Choosing operators to bound an observable: one C–C π bond and two C–H σ bonds of the molecule BCC1=C(N)C1 with its C6–H14 bond stretched to 1.40 Å

The molecule C₄H₈BN (SMILES BCC1=C(N)C1, with its heavy atoms numbered from the left), with its C6–H14 bond stretched from 1.09 to 1.40 Å. Bond lengths in Å: C3–C4 1.33; C6–H13 1.09. We keep 6 electrons in 6 localized RHF/6-31G* orbitals, and freeze the other 38. Filled in the mean field: 1 = σ(C6–H13), 2 = π(C3–C4), 3 = σ(C6–H14). Empty: 4 = σ*(C6–H14), 5 = π*(C3–C4), 6 = σ*(C6–H13).

Let a_p and b_p remove an up and a down electron from orbital p, and E_pq = a_p†a_q + b_p†b_q. Then H = Σ h_pq E_pq + ½ Σ (pq|rs) (E_pq E_rs − δ_qr E_ps) is defined by these rounded integrals, with h_pq = h_qp and (pq|rs) = (qp|rs) = (rs|pq). Any others are set to zero. That can drop small repulsion integrals, apart from their mean field, which we add to h. With that and the rounding, this H is only a model of the active space. Energies are in millihartree.
h11 = −2637, h22 = −1906, h33 = −2357, h44 = −1857, h55 = −1434, h66 = −1723, h12 = −38, h13 = −116, h14 = −62, h16 = −225, h23 = 70, h24 = 68, h25 = −32, h26 = −39, h34 = −274, h36 = −50, h45 = −13, h46 = −4, h56 = 2
(11|11) = 702, (11|22) = 256, (11|33) = 370, (11|44) = 394, (11|55) = 252, (11|66) = 641, (22|22) = 454, (22|33) = 248, (22|44) = 263, (22|55) = 428, (22|66) = 260, (33|33) = 590, (33|44) = 563, (33|55) = 238, (33|66) = 373, (44|44) = 579, (44|55) = 252, (44|66) = 398, (55|55) = 491, (55|66) = 255, (66|66) = 637
(13|13) = 15, (14|14) = 21, (16|16) = 154, (25|25) = 105, (34|34) = 157, (36|36) = 18, (46|46) = 22
(11|12) = −15, (11|24) = −21, (11|26) = 30, (11|34) = 105, (11|36) = 33, (11|56) = 16, (22|16) = 34, (22|24) = 35, (22|25) = 32, (22|26) = −21, (22|34) = 40, (22|45) = 15, (22|46) = −24, (33|13) = 25, (33|14) = 31, (33|16) = 78, (33|24) = −42, (33|45) = −17, (44|13) = 19, (44|14) = 24, (44|16) = 93, (44|24) = −42, (44|45) = −16, (55|16) = 34, (55|23) = −15, (55|24) = 31, (55|25) = −39, (55|26) = −18, (55|34) = 42, (55|46) = −22, (66|23) = −15, (66|24) = −20, (66|26) = 31, (66|34) = 109, (66|36) = 26, (66|56) = 15
(13|14) = 16, (13|16) = 17, (14|46) = 16, (16|34) = 42, (23|34) = −22, (25|45) = 21, (36|46) = 16

E₀ is the lowest energy of this finite-basis H for 6 electrons with total spin 0. ⟨H⟩ is linear in the moments γ_pq = ⟨E_pq⟩ and Γ(pq|rs) = ⟨E_pq E_rs⟩ − δ_qr γ_ps, the spin-free one- and two-electron reduced density matrices (RDMs). As H is real, we can take the state to be real, with γ_pq = γ_qp and Γ(pq|rs) = Γ(rs|pq) = Γ(qp|sr). Minimizing ⟨H⟩ over all values of the moments that meet a chosen set of necessary conditions is a semidefinite program, and gives a lower bound (the variational 2-RDM method, or bootstrap).

Our operators are the excitations E_pq, the triplet excitations M_pq = √6 b_p†a_q, the singlet pairs S_pq = b_q a_p + b_p a_q, the triplet pairs T_pq = √6 a_q a_p, the hole pairs S† and T†, and c_p = √2 a_p and c†. The square roots only clear fractions. Averaging a state over all directions of its spin leaves γ and Γ unchanged, so we always do so, for trial states too. Then γ and Γ determine the averages of our operators' products. Normal ordering gives
⟨E_pq†E_rs⟩ = δ_pr γ_qs + Γ(qp|rs)
⟨M_pq†M_rs⟩ = 3δ_pr γ_qs − Γ(qp|rs) − 2Γ(qs|rp)
⟨S_pq†S_rs⟩ = Γ(pr|qs) + Γ(ps|qr)
⟨T_pq†T_rs⟩ = Γ(pr|qs) − Γ(ps|qr)
For holes, add 2δ_pq w_rs + 2δ_rs w_pq − δ_ps w_rq − δ_rq w_ps to each Γ(pq|rs), where w = δ − γ.

The N-representability conditions that we impose are:
- Sum rules, two for the number of electrons and one for the total spin: Σ γ_pp = 6, Σ_r Γ(pq|rr) = 5γ_pq and Σ_r Γ(pr|rq) = −γ_pq.
- Box bounds: 0 ≤ γ_pp ≤ 2, 0 ≤ Γ(pp|qq) ≤ 4, and any other γ is within ±1 and Γ within ±2.
- ⟨A†A⟩ ≥ 0 for each single operator A above.
- The square O†O has ⟨O†O⟩ ≥ 0 for every real combination O of the operators in a chosen basis, so that their moment matrix ⟨A†B⟩ is positive semidefinite. It has a block for each type of operator, and the constant 1 counts as type E. Complete blocks give the P (S, T), Q (S†, T†) and G (E, M) conditions.

This H is small enough to diagonalize, so we do that first. To make a trial state, we take the main kets of the exact lowest state, and optimize and round their amplitudes. This trial state, which we don't normalize, gives an upper bound. In its kets, pq creates the singlet pair a_p†b_q† + a_q†b_p†, and pp creates a_p†b_p†.
ψ = 500|11 22 33⟩ − 68|11 22 44⟩ − 58|11 33 55⟩ − 42|22 33 66⟩ − 9|16 22 34⟩ + 8|11 44 55⟩ − 7|11 25 33⟩ + 6|22 44 66⟩ − 5|22 33 44⟩ + 5|33 55 66⟩ + 4|11 23 44⟩ + 4|11 24 33⟩ − 4|13 22 44⟩ − 3|11 22 66⟩ − 3|12 33 55⟩ − 2|11 22 46⟩ + 2|11 23 55⟩ − 2|11 33 45⟩ − 2|13 22 66⟩ + |16 34 55⟩
Its energy is U ≈ −8637.830, and its correlation energy, counted from its first ket, is 50. The orbitals hold 1.98, 1.97, 1.96, 0.04, 0.03 and 0.02 electrons. By the gap we mean U minus the lower bound, and by a gain or loss a rise or fall of the lower bound. We also solve with complete blocks beforehand, and use that bound and E₀ to judge our progress and decide when to stop.

We want to bound X = γ44 in the lowest state with this number and spin. It is the number of electrons in orbital 4, and is 0.038 in ψ. That lowest state has ⟨H⟩ ≤ U, so we add that to the conditions, and find the least and the greatest X that they allow. We start from 36 operators, add 26 by a greedy search for the energy's bound, and drop 2 that add little to it. That gives this basis:
Complete blocks: S
Block E: E16, E34, E43, E61
Block M: M22, M25
Block S†: S11†, S12†, S13†, S14†, S16†, S23†, S33†, S34†, S36†, S44†, S66†
Block T: all but T12 and T23
Block T†: all but T15†, T23†, T25†, T35†, T45† and T56†

We first find the interval that complete blocks allow, so that we can stop if ours gets nearly as narrow. At each step we look for single operators or groups of up to three that would rule out the solution at either end, and shortlist them by cheap estimates that use ψ. We try each candidate by solving for both ends again, and keep the one that narrows the interval most per operator. Those that we show or work through are picked afterwards: the winner, the best for each end and for the energy, and a sample that favours the better ones. We give each with the lowest eigenvalue that its block would have at each end's solution, and with what it would gain for the energy's own lower bound. The ends are rounded outwards, and their rises and falls follow from the rounded ends. Choices are made before rounding, and ties or very near ties are broken arbitrarily. Gains, losses and computed bounds follow from the rounded gaps, so a very small gain or loss shows as zero. Moments, matrix entries, weights and other diagnostics are each rounded from unrounded values, so they can disagree in the last digits, or show as zero when small. Numbers are computed in floating point unless they are called proved. Proved bounds are also rounded outwards, and the proof rounds U up. By the minimizer we mean the optimal moments, taken near their analytic centre if they aren't unique.

Step 1. Now 0.000 ≤ X ≤ 0.462, and the gap is 47.1. We try 28 candidates, and show 7.
The solution with the greatest X has Γ(11|33) = 3.00 (3.89 in ψ) and Γ(12|34) = 0.42 (0.00 in ψ; coefficient 0 in ⟨H⟩). For A = S13† and B = S24†,
⟨A†A⟩ = 2 − γ11 − γ33 + Γ(11|33) + Γ(13|31) = 0.20
⟨A†B⟩ = Γ(12|34) + Γ(14|32) = 0.55, ⟨B†B⟩ = 2 − γ22 − γ44 + Γ(22|44) + Γ(24|42) = 0.15
So O = A − B has ⟨O†O⟩ = −0.75, against 0.028 in ψ.
add | eigenvalue at the least X | at the greatest | rise of the least X | fall of the greatest | gain for the energy
E35 | −0.012 | −0.17 | 0.000 | 0.010 | 0.5
M23, M32 | −5.4 | −1.0 | 0.000 | 0.015 | 0.4
M52 | −0.083 | −0.16 | 0.002 | 0.016 | 4.8
S22† | −3.9 | −2.2 | 0.000 | 0.052 | 2.2
S24† | −0.044 | −0.58 | 0.000 | 0.062 | 4.6
S26† | −0.35 | −0.44 | 0.001 | 0.050 | 4.7
T35† | −0.76 | −0.32 | 0.000 | 0.019 | 1.2
We keep S24†, which puts a singlet pair into π(C3–C4) and σ*(C6–H14).

Step 2. Now 0.000 ≤ X ≤ 0.400, and the gap is 42.5. We try 28 candidates, and show 10.
The solution with the greatest X has Γ(12|12) = 0.87 (0.00 in ψ; coefficient 0 in ⟨H⟩), γ11 = 1.85, γ22 = 1.78, Γ(11|11) = 1.75 and Γ(22|22) = 1.56. For O = S11† − S22†,
⟨O†O⟩ = [4 − 4γ11 + 2Γ(11|11)] + [4 − 4γ22 + 2Γ(22|22)] − 4Γ(12|12) = 0.10 + 0.00 − 3.48 = −3.38, against 0.08 in ψ.
add | at the least | at the greatest | rise | fall | energy
E12, E21, E25 | −0.80 | −0.88 | 0.001 | 0.011 | 3.0
E44 | −0.00017 | −0.074 | 0.000 | 0.021 | 1.8
M12, M21 | −2.1 | −2.4 | 0.000 | 0.002 | 0.2
M23, M26 | −0.079 | −0.68 | 0.001 | 0.034 | 1.9
M24 | −0.053 | −0.39 | 0.001 | 0.021 | 0.6
M26 | −0.071 | −0.41 | 0.001 | 0.021 | 1.9
M52 | −0.084 | −0.18 | 0.002 | 0.017 | 4.8
S22† | −1.7 | −2.1 | 0.001 | 0.080 | 4.4
S26† | −0.35 | −0.41 | 0.001 | 0.038 | 4.2
S55† | −0.026 | −0.12 | 0.000 | 0.005 | 0.2
We keep S22†, which puts a singlet pair into π(C3–C4).

Step 3. Now 0.001 ≤ X ≤ 0.320, and the gap is 38.1. We try 28 candidates, and show 10.
The solution with the least X has Γ(55|55) = 0.070 (0.03 in ψ), Γ(25|55) = 0.029 (0.003 in ψ; coefficient −78 in ⟨H⟩, counting every term with this moment), γ55 = 0.070, Γ(22|55) = 0.05 and Γ(25|52) = −0.02. For O = M55 + 0.5 M25,
⟨O†O⟩ = [3γ55 − 3Γ(55|55)] + 0.25[3γ55 − 2Γ(22|55) − Γ(25|52)] − 3Γ(25|55) = 0.000 + 0.033 − 0.087 = −0.054, against 0.012 in ψ.
add | at the least | at the greatest | rise | fall | energy
E11, E33, E44 | −0.018 | −0.25 | 0.000 | 0.053 | 6.3
E44 | −0.00031 | −0.076 | 0.000 | 0.021 | 1.6
M21, M26 | −0.35 | −0.44 | 0.000 | 0.024 | 2.2
M55 | −0.065 | −0.044 | 0.000 | 0.002 | 1.4
S15† | −0.16 | −0.33 | 0.000 | 0.002 | 0.1
S25† | −0.092 | −0.38 | 0.001 | 0.048 | 6.1
S26† | −0.35 | −0.44 | 0.000 | 0.030 | 4.3
S35† | −0.42 | −0.28 | 0.000 | 0.003 | 0.4
S55† | −0.13 | −0.29 | 0.003 | 0.082 | 14.5
T35† | −0.83 | −0.24 | 0.000 | 0.006 | 0.5
We keep S55†, which puts a singlet pair into π*(C3–C4).

Step 4. Now 0.004 ≤ X ≤ 0.238, and the gap is 23.56. We try 28 candidates, and show 9.
The solution with the greatest X has γ25 = 0.05 (−0.02 in ψ; coefficient −64 in ⟨H⟩) and γ22 = 1.87 (1.97 in ψ). For A = M22, B = M25 and C = M52,
⟨A†A⟩ = 3γ22 − 3Γ(22|22) = 0.258
⟨A†B⟩ = 3γ25 − 3Γ(22|25) = 0.318, ⟨B†B⟩ = 3γ55 − 2Γ(22|55) − Γ(25|52) = 0.392
⟨A†C⟩ = −3Γ(22|25) = 0.17, ⟨B†C⟩ = −3Γ(25|25) = 0.82, ⟨C†C⟩ = 3γ22 − 2Γ(22|55) − Γ(25|52) = 5.57
So O = A − B + 0.1C has ⟨O†O⟩ = −0.060, against 0.0019 in ψ.
add | at the least | at the greatest | rise | fall | energy
E22, E33, E55 | −0.023 | −0.28 | 0.002 | 0.056 | 8.17
E51 | −0.0055 | −0.0090 | 0.000 | 0.001 | 0.25
E53 | −0.0010 | −0.073 | 0.000 | 0.001 | 0.73
M52 | −0.0010 | −0.031 | 0.000 | 0.003 | 0.40
M66 | −0.014 | −0.0027 | 0.000 | 0.000 | 0.12
S25† | −0.039 | −0.27 | 0.001 | 0.033 | 1.60
S26† | −0.29 | −0.45 | 0.001 | 0.026 | 2.89
S45† | −0.0026 | −0.25 | 0.000 | 0.011 | 0.97
S56† | −0.022 | −0.050 | 0.000 | 0.002 | 0.30
We keep S25†, which puts a singlet pair into π(C3–C4) and π*(C3–C4).

Step 5. Now 0.005 ≤ X ≤ 0.205, and the gap is 21.96. We try 30 candidates, and show 6.
The solution with the greatest X has Γ(16|22) = 0.18 (0.00 in ψ; coefficient 68 in ⟨H⟩) and Γ(16|33) = −0.12 (0.00 in ψ; coefficient 156 in ⟨H⟩). For A = E16, B = E22, C = E33 and D = E61,
⟨A†A⟩ = γ66 + Γ(16|61) = 0.07
⟨A†B⟩ = Γ(16|22) = 0.18, ⟨B†B⟩ = γ22 + Γ(22|22) = 3.78
⟨A†C⟩ = Γ(16|33) = −0.12, ⟨B†C⟩ = Γ(22|33) = 3.45, ⟨C†C⟩ = γ33 + Γ(33|33) = 3.52
⟨A†D⟩ = Γ(16|16) = −0.28, ⟨B†D⟩ = Γ(16|22) = 0.18, ⟨C†D⟩ = Γ(16|33) = −0.12, ⟨D†D⟩ = γ11 + Γ(16|61) = 1.93
So O = A − 0.5B + 0.5C + 0.2D has ⟨O†O⟩ = −0.22, against 0.061 in ψ.
add | at the least | at the greatest | rise | fall | energy
E22, E33 | −0.021 | −0.21 | 0.000 | 0.033 | 4.75
M15 | −0.12 | 0.10 | 0.000 | 0.000 | 0.01
M16, M21 | −0.39 | −0.37 | 0.000 | 0.005 | 1.26
M34 | −0.024 | 0.10 | 0.000 | 0.000 | 0.10
S26† | −0.29 | −0.38 | 0.001 | 0.025 | 2.71
T25† | −0.25 | −0.13 | 0.000 | 0.004 | 0.37
We keep S26†, which puts a singlet pair into π(C3–C4) and σ*(C6–H13).

Step 6. Now 0.006 ≤ X ≤ 0.180, and the gap is 19.25. We try 28 candidates, and show 9.
The solution with the least X has γ44 = 0.006 (0.038 in ψ). For A = E34, B = E66 and C = E43,
⟨A†A⟩ = γ44 + Γ(34|43) = 0.0079
⟨A†B⟩ = Γ(34|66) = −0.0146, ⟨B†B⟩ = γ66 + Γ(66|66) = 0.045
⟨A†C⟩ = Γ(34|34) = −0.107, ⟨B†C⟩ = Γ(34|66) = −0.01, ⟨C†C⟩ = γ33 + Γ(34|43) = 1.99
So O = A + 0.3B + 0.06C has ⟨O†O⟩ = −0.0028, against 0.017 in ψ.
add | at the least | at the greatest | rise | fall | energy
E15 | −0.0095 | −0.0027 | 0.000 | 0.000 | 0.04
E22, E33 | −0.023 | −0.14 | 0.000 | 0.023 | 4.20
E22, E33, E35 | −0.023 | −0.20 | 0.000 | 0.028 | 4.68
E31, E35 | −0.15 | −0.11 | 0.000 | 0.004 | 0.55
E35 | −0.010 | −0.11 | 0.000 | 0.004 | 0.52
E44 | −0.0015 | −0.038 | 0.000 | 0.012 | 1.83
E66 | −0.0047 | −0.0014 | 0.000 | 0.000 | 1.07
M15 | −0.11 | 0.071 | 0.000 | 0.000 | 0.01
S56† | −0.042 | −0.072 | 0.000 | 0.002 | 0.38
We keep E44, which counts the electrons in σ*(C6–H14).

Step 7. Now 0.006 ≤ X ≤ 0.168, and the gap is 17.42. We try 26 candidates, and show 6.
The solution with the greatest X has Γ(11|44) = 0.26 (0.07 in ψ) and Γ(16|33) = −0.09 (0.00 in ψ; coefficient 156 in ⟨H⟩). For A = E16, B = E11, C = E33 and D = E44,
⟨A†A⟩ = γ66 + Γ(16|61) = 0.05
⟨A†B⟩ = γ16 + Γ(11|16) = 0.032, ⟨B†B⟩ = γ11 + Γ(11|11) = 3.86
⟨A†C⟩ = Γ(16|33) = −0.085, ⟨B†C⟩ = Γ(11|33) = 3.668, ⟨C†C⟩ = γ33 + Γ(33|33) = 3.66
⟨A†D⟩ = Γ(16|44) = −0.03, ⟨B†D⟩ = Γ(11|44) = 0.26, ⟨C†D⟩ = Γ(33|44) = 0.04, ⟨D†D⟩ = γ44 + Γ(44|44) = 0.30
So O = A − 0.8B + 0.8C + 0.6D has ⟨O†O⟩ = −0.16, against 0.039 in ψ.
add | at the least | at the greatest | rise | fall | energy
E11, E33 | −0.011 | −0.10 | 0.001 | 0.026 | 4.93
E53 | −0.00071 | −0.021 | 0.000 | 0.001 | 0.27
M32, M33, M35 | −0.22 | −0.19 | 0.000 | 0.001 | 0.47
S35† | −0.16 | −0.22 | 0.000 | 0.006 | 0.53
S46† | −0.0018 | −0.012 | 0.000 | 0.003 | 0.32
S56† | −0.044 | −0.061 | 0.000 | 0.002 | 0.37
We keep E11 and E33.

Step 8. Now 0.0078 ≤ X ≤ 0.1417, and the gap is 12.49. We try 27 candidates, and show 10.
The solution with the least X has Γ(13|35) = 0.15 (0.00 in ψ; coefficient 0 in ⟨H⟩) and Γ(15|33) = −0.14 (0.00 in ψ; coefficient 0 in ⟨H⟩). For A = T13† and B = T35†,
⟨A†A⟩ = 6 − 3γ11 − 3γ33 + Γ(11|33) − Γ(13|31) = 0.01
⟨A†B⟩ = 3γ15 + Γ(13|35) − Γ(15|33) = 0.28, ⟨B†B⟩ = 6 − 3γ33 − 3γ55 + Γ(33|55) − Γ(35|53) = 0.02
So O = A − B has ⟨O†O⟩ = −0.53, against 0.12 in ψ.
add | at the least | at the greatest | rise | fall | energy
E22 | −0.021 | −0.14 | 0.0001 | 0.0101 | 1.13
E22, E35 | −0.070 | −0.22 | 0.0002 | 0.0144 | 1.43
E24 | −0.016 | −0.032 | 0.0001 | 0.0063 | 0.56
E55 | −0.0076 | −0.063 | 0.0001 | 0.0052 | 0.38
E66 | −0.011 | −0.048 | 0.0013 | 0.0112 | 2.72
M15, M32, M33 | −0.27 | −0.038 | 0.0002 | 0.0002 | 0.31
S56† | −0.034 | −0.034 | 0.0003 | 0.0016 | 0.29
T15† | −0.091 | −0.20 | 0.0000 | 0.0002 | 0.03
T25† | −0.26 | −0.069 | 0.0000 | 0.0030 | 0.20
T35† | −0.27 | −0.091 | 0.0000 | 0.0039 | 0.40
We keep E66, which counts the electrons in σ*(C6–H13).

Step 9. Now 0.0091 ≤ X ≤ 0.1305, and the gap is 9.77. We try 27 candidates, and show 7.
The solution with the greatest X has Γ(16|23) = −0.04 (0.00 in ψ; coefficient 0 in ⟨H⟩) and Γ(16|16) = −0.22 (−0.17 in ψ; coefficient 154 in ⟨H⟩). For A = E16, B = E32, C = E34 and D = E61,
⟨A†A⟩ = γ66 + Γ(16|61) = 0.0322
⟨A†B⟩ = Γ(16|23) = −0.0357, ⟨B†B⟩ = γ22 + Γ(23|32) = 0.140
⟨A†C⟩ = Γ(16|43) = 0.027, ⟨B†C⟩ = γ24 + Γ(23|34) = 0.030, ⟨C†C⟩ = γ44 + Γ(34|43) = 0.11
⟨A†D⟩ = Γ(16|16) = −0.221, ⟨B†D⟩ = Γ(16|32) = 0.008, ⟨C†D⟩ = Γ(16|34) = −0.10, ⟨D†D⟩ = γ11 + Γ(16|61) = 1.97
So O = A + 0.3B − 0.2C + 0.1D has ⟨O†O⟩ = −0.0066, against 0.0048 in ψ.
add | at the least | at the greatest | rise | fall | energy
1 | −0.0014 | −0.0084 | 0.0002 | 0.0096 | 0.52
E32 | −0.0019 | −0.016 | 0.0000 | 0.0027 | 0.07
E55 | −0.013 | −0.060 | 0.0000 | 0.0060 | 0.33
M32, M33 | −0.18 | −0.24 | 0.0004 | 0.0021 | 0.57
S35† | −0.16 | −0.27 | 0.0004 | 0.0089 | 0.76
S45† | −0.010 | −0.10 | 0.0002 | 0.0063 | 0.91
T25† | −0.10 | −0.10 | 0.0001 | 0.0024 | 0.25
We keep the constant.

Step 10. Now 0.0093 ≤ X ≤ 0.1209, and the gap is 9.25. We try 27 candidates, and show 8.
The solution with the greatest X has Γ(23|25) = −0.129 (0.00 in ψ; coefficient 0 in ⟨H⟩), γ22 = 1.951, γ33 = 1.89, γ55 = 0.05, Γ(22|22) = 1.95, Γ(33|55) = 0.07 and Γ(35|53) = −0.05. For O = S22† + S35†,
⟨O†O⟩ = [4 − 4γ22 + 2Γ(22|22)] + [2 − γ33 − γ55 + Γ(33|55) + Γ(35|53)] + 4Γ(23|25) = 0.10 + 0.08 − 0.52 = −0.34, against 0.091 in ψ.
add | at the least | at the greatest | rise | fall | energy
E22 | −0.012 | −0.042 | 0.0001 | 0.0026 | 0.24
E24 | −0.010 | −0.023 | 0.0004 | 0.0084 | 0.95
E45 | −0.00049 | −0.027 | 0.0001 | 0.0090 | 0.53
M11, M33 | −0.19 | −0.056 | 0.0002 | 0.0010 | 0.30
M32, M35 | −0.20 | −0.22 | 0.0002 | 0.0017 | 0.24
S35† | −0.16 | −0.23 | 0.0005 | 0.0054 | 0.71
S56† | −0.029 | −0.015 | 0.0004 | 0.0011 | 0.36
T12 | −0.018 | −0.011 | 0.0001 | 0.0006 | 0.15
We keep E45, which moves an electron from π*(C3–C4) to σ*(C6–H14).

Step 11. Now 0.0094 ≤ X ≤ 0.1119, and the gap is 8.72. We try 27 candidates, and show 7.
The solution with the greatest X has Γ(23|25) = −0.100 (0.00 in ψ; coefficient 0 in ⟨H⟩), γ22 = 1.955, γ55 = 0.046, Γ(22|33) = 3.70, Γ(22|55) = 0.007, Γ(23|32) = −1.84 and Γ(25|52) = 0.00. For O = M25 − 0.8 M32,
⟨O†O⟩ = [3γ55 − 2Γ(22|55) − Γ(25|52)] + 0.64[3γ22 − 2Γ(22|33) − Γ(23|32)] + 4.8Γ(23|25) = 0.124 + 0.195 − 0.480 = −0.161, against 0.15 in ψ.
add | at the least | at the greatest | rise | fall | energy
E24 | −0.011 | −0.026 | 0.0004 | 0.0068 | 1.03
E36 | −0.0019 | −0.014 | 0.0000 | 0.0007 | 0.17
E42 | −0.0065 | −0.0040 | 0.0002 | 0.0012 | 0.51
M32 | −0.14 | −0.11 | 0.0002 | 0.0026 | 0.34
S15† | −0.12 | −0.065 | 0.0001 | 0.0022 | 0.26
S35† | −0.18 | −0.18 | 0.0005 | 0.0044 | 0.74
T25† | −0.056 | −0.054 | 0.0000 | 0.0004 | 0.09
We keep E24, which moves an electron from σ*(C6–H14) to π(C3–C4).

Step 12. Now 0.0098 ≤ X ≤ 0.1051, and the gap is 7.69. We try 30 candidates, and show 6.
The solution with the greatest X has Γ(23|25) = −0.082 (0.00 in ψ; coefficient 0 in ⟨H⟩), γ22 = 1.960, γ33 = 1.90, γ55 = 0.04, Γ(22|22) = 1.959, Γ(33|55) = 0.06 and Γ(35|53) = −0.04. For O = S22† + S35†,
⟨O†O⟩ = [4 − 4γ22 + 2Γ(22|22)] + [2 − γ33 − γ55 + Γ(33|55) + Γ(35|53)] + 4Γ(23|25) = 0.078 + 0.080 − 0.328 = −0.170, against 0.091 in ψ.
add | at the least | at the greatest | rise | fall | energy
E35 | −0.026 | −0.043 | 0.0001 | 0.0014 | 0.27
M11, M32, M35 | −0.27 | −0.14 | 0.0004 | 0.0037 | 0.31
M12, M32, M52 | −0.18 | −0.18 | 0.0004 | 0.0051 | 0.52
S35† | −0.19 | −0.14 | 0.0004 | 0.0038 | 0.41
S45† | −0.0062 | −0.020 | 0.0002 | 0.0008 | 0.29
S56† | −0.029 | −0.033 | 0.0005 | 0.0017 | 0.35
We keep S35†, which puts a singlet pair into σ(C6–H14) and π*(C3–C4).

Step 13. Now 0.0102 ≤ X ≤ 0.1013, and the gap is 7.28. We try 29 candidates, and show 11.
The solution with the greatest X has Γ(24|25) = −0.07 (−0.01 in ψ; coefficient 0 in ⟨H⟩) and Γ(25|25) = −0.27 (−0.23 in ψ; coefficient 105 in ⟨H⟩). For A = S22†, B = S55† and C = S45†,
⟨A†A⟩ = 4 − 4γ22 + 2Γ(22|22) = 0.0743
⟨A†B⟩ = 2Γ(25|25) = −0.539, ⟨B†B⟩ = 4 − 4γ55 + 2Γ(55|55) = 3.93
⟨A†C⟩ = 2Γ(24|25) = −0.135, ⟨B†C⟩ = −2γ45 + 2Γ(45|55) = 0.01, ⟨C†C⟩ = 2 − γ44 − γ55 + Γ(44|55) + Γ(45|54) = 1.89
So O = A + 0.14B + 0.1C has ⟨O†O⟩ = −0.0074, against 0.019 in ψ.
add | at the least | at the greatest | rise | fall | energy
E15 | −0.028 | −0.067 | 0.0001 | 0.0002 | 0.03
E21, E25, E52 | −0.041 | −0.10 | 0.0002 | 0.0011 | 0.13
E22 | −0.014 | −0.025 | 0.0002 | 0.0009 | 0.17
E51 | −0.0050 | −0.010 | 0.0003 | 0.0007 | 0.19
M34 | −0.011 | −0.0018 | 0.0001 | 0.0001 | 0.06
M42 | −0.0064 | −0.014 | 0.0004 | 0.0013 | 0.52
M66 | −0.0081 | −0.016 | 0.0001 | 0.0008 | 0.14
S15† | −0.040 | −0.038 | 0.0002 | 0.0014 | 0.20
S45† | −0.0080 | −0.023 | 0.0003 | 0.0018 | 0.46
S56† | −0.030 | −0.024 | 0.0004 | 0.0013 | 0.32
T35† | −0.090 | −0.054 | 0.0001 | 0.0005 | 0.08
We keep S45†, which puts a singlet pair into σ*(C6–H14) and π*(C3–C4).

Step 14. Now 0.0105 ≤ X ≤ 0.0995, and the gap is 6.82. We try 30 candidates, and show 9.
The solution with the least X has Γ(12|52) = 0.018 (0.000 in ψ; coefficient 0 in ⟨H⟩). For A = S15†, B = S22† and C = S55†,
⟨A†A⟩ = 2 − γ11 − γ55 + Γ(11|55) + Γ(15|51) = 0.002
⟨A†B⟩ = 2Γ(12|52) = 0.036, ⟨B†B⟩ = 4 − 4γ22 + 2Γ(22|22) = 0.064
⟨A†C⟩ = −2γ15 + 2Γ(15|55) = 0.01, ⟨B†C⟩ = 2Γ(25|25) = −0.50, ⟨C†C⟩ = 4 − 4γ55 + 2Γ(55|55) = 3.93
So O = A − B − 0.1C has ⟨O†O⟩ = −0.069, against 0.017 in ψ.
add | at the least | at the greatest | rise | fall | energy
E22 | −0.015 | −0.024 | 0.0001 | 0.0013 | 0.18
E36 | −0.0011 | −0.010 | 0.0000 | 0.0010 | 0.13
E54 | −0.0070 | −0.013 | 0.0001 | 0.0003 | 0.05
M32 | −0.0044 | −0.011 | 0.0001 | 0.0016 | 0.12
M55, M56 | −0.028 | −0.018 | 0.0004 | 0.0017 | 0.28
S15† | −0.042 | −0.020 | 0.0002 | 0.0017 | 0.22
S56† | −0.027 | −0.015 | 0.0004 | 0.0008 | 0.24
T23† | −0.027 | −0.068 | 0.0001 | 0.0003 | 0.05
T25† | −0.043 | −0.20 | 0.0000 | 0.0004 | 0.02
We keep S15†, which puts a singlet pair into σ(C6–H13) and π*(C3–C4).

Step 15. Now 0.0107 ≤ X ≤ 0.0978, and the gap is 6.60. We try 28 candidates, and show 9.
The solution with the greatest X has Γ(35|54) = 0.036 (0.00 in ψ; coefficient 0 in ⟨H⟩), γ44 = 0.10, γ45 = 0.00, γ55 = 0.036, Γ(34|43) = 0.00, Γ(34|53) = −0.02, Γ(34|54) = 0.01, Γ(35|53) = −0.036 and Γ(45|54) = −0.017. For O = E35 − 0.8 E45 + 0.2 E34,
⟨O†O⟩ = [γ55 + Γ(35|53)] + 0.64[γ55 + Γ(45|54)] + 0.04[γ44 + Γ(34|43)] − 1.6Γ(35|54) + 0.4[γ45 + Γ(34|53)] − 0.32Γ(34|54) = 0.000 + 0.012 + 0.004 − 0.058 − 0.008 − 0.003 = −0.053, against 0.019 in ψ.
add | at the least | at the greatest | rise | fall | energy
E35 | −0.029 | −0.058 | 0.0002 | 0.0016 | 0.24
E56 | −0.0033 | −0.014 | 0.0001 | 0.0002 | 0.03
M12 | −0.0040 | −0.012 | 0.0001 | 0.0010 | 0.16
M15, M16, M44 | −0.020 | −0.071 | 0.0001 | 0.0017 | 0.24
M16, M44 | −0.0063 | −0.058 | 0.0001 | 0.0017 | 0.23
M44, M52 | −0.0049 | −0.042 | 0.0003 | 0.0017 | 0.28
M55, M56 | −0.027 | −0.017 | 0.0004 | 0.0016 | 0.29
M56, M66 | −0.021 | −0.018 | 0.0004 | 0.0007 | 0.20
S56† | −0.028 | −0.012 | 0.0005 | 0.0008 | 0.23
We keep E35, which moves an electron from π*(C3–C4) to σ(C6–H14).

Step 16. Now 0.0109 ≤ X ≤ 0.0962, and the gap is 6.36. We try 28 candidates, and show 9.
The solution with the greatest X has Γ(25|25) = −0.260 (−0.229 in ψ; coefficient 105 in ⟨H⟩). For A = M25 and B = M52,
⟨A†A⟩ = 3γ55 − 2Γ(22|55) − Γ(25|52) = 0.095
⟨A†B⟩ = −3Γ(25|25) = 0.779, ⟨B†B⟩ = 3γ22 − 2Γ(22|55) − Γ(25|52) = 5.88
So O = A − 0.13B has ⟨O†O⟩ = −0.0082, against 0.0016 in ψ.
add | at the least | at the greatest | rise | fall | energy
E15 | −0.041 | −0.030 | 0.0001 | 0.0001 | 0.02
E51 | −0.0073 | −0.0050 | 0.0003 | 0.0004 | 0.16
M12 | −0.0040 | −0.012 | 0.0001 | 0.0011 | 0.16
M15 | −0.044 | −0.033 | 0.0000 | 0.0000 | 0.00
M15, M34, M43 | −0.046 | −0.063 | 0.0010 | 0.0001 | 0.21
M32 | −0.0044 | −0.011 | 0.0002 | 0.0015 | 0.13
M52 | −0.0031 | −0.0085 | 0.0002 | 0.0017 | 0.26
S56† | −0.027 | −0.012 | 0.0004 | 0.0008 | 0.24
T25† | −0.11 | −0.11 | 0.0001 | 0.0002 | 0.01
We keep M52, which moves an electron from π(C3–C4) to π*(C3–C4) and flips its spin.

Step 17. Now 0.0111 ≤ X ≤ 0.0945, and the gap is 6.10. We try 23 candidates, and show 9.
The solution with the least X has γ44 = 0.0112 (0.038 in ψ), Γ(14|41) = −0.0112, Γ(14|42) = 0.0050 and Γ(24|42) = −0.002. For O = E14 − 0.5 E24,
⟨O†O⟩ = [γ44 + Γ(14|41)] + 0.25[γ44 + Γ(24|42)] − Γ(14|42) = 0.0000 + 0.0023 − 0.0050 = −0.0027, against 0.0016 in ψ.
add | at the least | at the greatest | rise | fall | energy
E14 | −0.0054 | −0.0048 | 0.0002 | 0.0015 | 0.18
E21, E25 | −0.055 | −0.15 | 0.0001 | 0.0005 | 0.07
E51 | −0.0070 | −0.0059 | 0.0003 | 0.0005 | 0.16
E54 | −0.0044 | −0.0040 | 0.0001 | 0.0001 | 0.02
E56 | −0.0029 | −0.015 | 0.0001 | 0.0002 | 0.03
M21 | −0.048 | −0.14 | 0.0000 | 0.0000 | 0.00
S46† | −0.0022 | −0.0033 | 0.0001 | 0.0008 | 0.11
S56† | −0.026 | −0.012 | 0.0005 | 0.0008 | 0.22
T25† | −0.13 | −0.32 | 0.0001 | 0.0001 | 0.02
We keep E14, which moves an electron from σ*(C6–H14) to σ(C6–H13).

Step 18. Now 0.0113 ≤ X ≤ 0.0930, and the gap is 5.92. We try 28 candidates, and show 9.
The solution with the greatest X has Γ(14|41) = −0.08 (−0.04 in ψ; coefficient 21 in ⟨H⟩) and Γ(24|42) = −0.08 (−0.04 in ψ; coefficient 0 in ⟨H⟩). For A = E26, B = E14 and C = E24,
⟨A†A⟩ = γ66 + Γ(26|62) = 0.0006
⟨A†B⟩ = Γ(14|62) = −0.0042, ⟨B†B⟩ = γ44 + Γ(14|41) = 0.013
⟨A†C⟩ = γ46 + Γ(24|62) = −0.0055, ⟨B†C⟩ = Γ(14|42) = −0.011, ⟨C†C⟩ = γ44 + Γ(24|42) = 0.017
So O = A + 0.6B + 0.5C has ⟨O†O⟩ = −0.0076, against 0.00080 in ψ.
add | at the least | at the greatest | rise | fall | energy
E21, E25 | −0.022 | −0.11 | 0.0001 | 0.0004 | 0.06
E22 | −0.0094 | −0.014 | 0.0002 | 0.0009 | 0.12
E26 | −0.0026 | −0.015 | 0.0003 | 0.0012 | 0.27
E54 | −0.0027 | −0.022 | 0.0001 | 0.0000 | 0.03
M21 | −0.012 | −0.11 | 0.0001 | 0.0000 | 0.00
M62 | −0.010 | −0.0016 | 0.0002 | 0.0001 | 0.04
M66 | −0.015 | −0.0085 | 0.0001 | 0.0001 | 0.07
S56† | −0.028 | −0.014 | 0.0005 | 0.0008 | 0.21
T25† | −0.047 | −0.24 | 0.0001 | 0.0000 | 0.01
We keep E26, which moves an electron from σ*(C6–H13) to π(C3–C4).

Step 19. Now 0.0116 ≤ X ≤ 0.0918, and the gap is 5.65. We try 28 candidates, and show 7.
The solution with the least X has Γ(13|35) = 0.021 (0.000 in ψ; coefficient 0 in ⟨H⟩), Γ(13|31) = −1.976 (−1.947 in ψ; coefficient 15 in ⟨H⟩), γ15 = 0.009 (0.000 in ψ; coefficient 0 in ⟨H⟩), γ11 = 1.983, γ55 = 0.032 and Γ(35|53) = −0.029. For O = E35 − 0.9 E31,
⟨O†O⟩ = [γ55 + Γ(35|53)] + 0.81[γ11 + Γ(13|31)] − 1.8[γ15 + Γ(13|35)] = 0.003 + 0.006 − 0.054 = −0.045, against 0.031 in ψ.
add | at the least | at the greatest | rise | fall | energy
E15 | −0.023 | −0.039 | 0.0001 | 0.0000 | 0.02
E31 | −0.025 | −0.0092 | 0.0001 | 0.0002 | 0.02
E36 | −0.0050 | −0.019 | 0.0001 | 0.0023 | 0.24
E53 | −0.011 | −0.0051 | 0.0001 | 0.0000 | 0.02
E64 | −0.00048 | −0.0079 | 0.0001 | 0.0007 | 0.07
M16, M61 | −0.037 | −0.039 | 0.0008 | 0.0019 | 0.36
M26 | −0.018 | −0.0060 | 0.0003 | 0.0002 | 0.07
We keep E36, which moves an electron from σ*(C6–H13) to σ(C6–H14).

Step 20. Now 0.0117 ≤ X ≤ 0.0895, and the gap is 5.41. We try 29 candidates, and show 9.
The solution with the least X has Γ(12|26) = 0.017 (0.000 in ψ; coefficient 0 in ⟨H⟩). For A = M16, B = M22 and C = M61,
⟨A†A⟩ = 3γ66 − 2Γ(11|66) − Γ(16|61) = 0.038
⟨A†B⟩ = −2Γ(12|26) − Γ(16|22) = −0.019, ⟨B†B⟩ = 3γ22 − 3Γ(22|22) = 0.002
⟨A†C⟩ = −3Γ(16|16) = 0.54, ⟨B†C⟩ = −2Γ(12|26) − Γ(16|22) = −0.02, ⟨C†C⟩ = 3γ11 − 2Γ(11|66) − Γ(16|61) = 5.94
So O = A + 0.7B − 0.1C has ⟨O†O⟩ = −0.033, against 0.0027 in ψ.
add | at the least | at the greatest | rise | fall | energy
E22 | −0.011 | −0.016 | 0.0002 | 0.0006 | 0.09
E51 | −0.0044 | −0.0054 | 0.0003 | 0.0005 | 0.09
E65 | −0.0025 | −0.023 | 0.0004 | 0.0010 | 0.21
M16, M44 | −0.018 | −0.043 | 0.0002 | 0.0013 | 0.20
M16, M61 | −0.038 | −0.041 | 0.0009 | 0.0025 | 0.41
M26 | −0.018 | −0.0071 | 0.0003 | 0.0003 | 0.10
M55, M56, M66 | −0.034 | −0.032 | 0.0005 | 0.0018 | 0.27
S56† | −0.023 | −0.012 | 0.0003 | 0.0007 | 0.12
T35† | −0.019 | −0.072 | 0.0001 | 0.0005 | 0.12
We keep M16 and M61.

We have added 22 operators. We stop here to keep the program small. A greedy search for the energy's bound, in which we allow larger groups, would have added the constant, E12, E13, E14, E22, E24, E26, E32, E33, E36, E44, E45, E55, M52, S15†, S22†, S24†, S25†, S26†, S35†, S45† and S55† instead.
basis | least X | greatest X | energy's gap
chosen for X | 0.012 | 0.087 | 5.00
chosen for the energy | 0.012 | 0.087 | 4.92
complete | 0.021 | 0.064 | 1.609

For a proof, we bound H + fX from below with our basis, where 1/|f| is about the multiplier of the energy condition at each end. The certificates, rounded to rational numbers and verified in exact arithmetic, prove that in every state with this number and spin:
⟨H⟩ + 520X ≥ −8631.26, so ⟨H⟩ ≤ −8637.83 gives X ≥ 0.012.
⟨H⟩ − 180X ≥ −8653.50, so ⟨H⟩ ≤ −8637.83 gives X ≤ 0.088.
So we have proved 0.012 ≤ X ≤ 0.088 in the lowest state of this H with this number and spin. The exact state from our earlier diagonalization has X ≈ 0.039.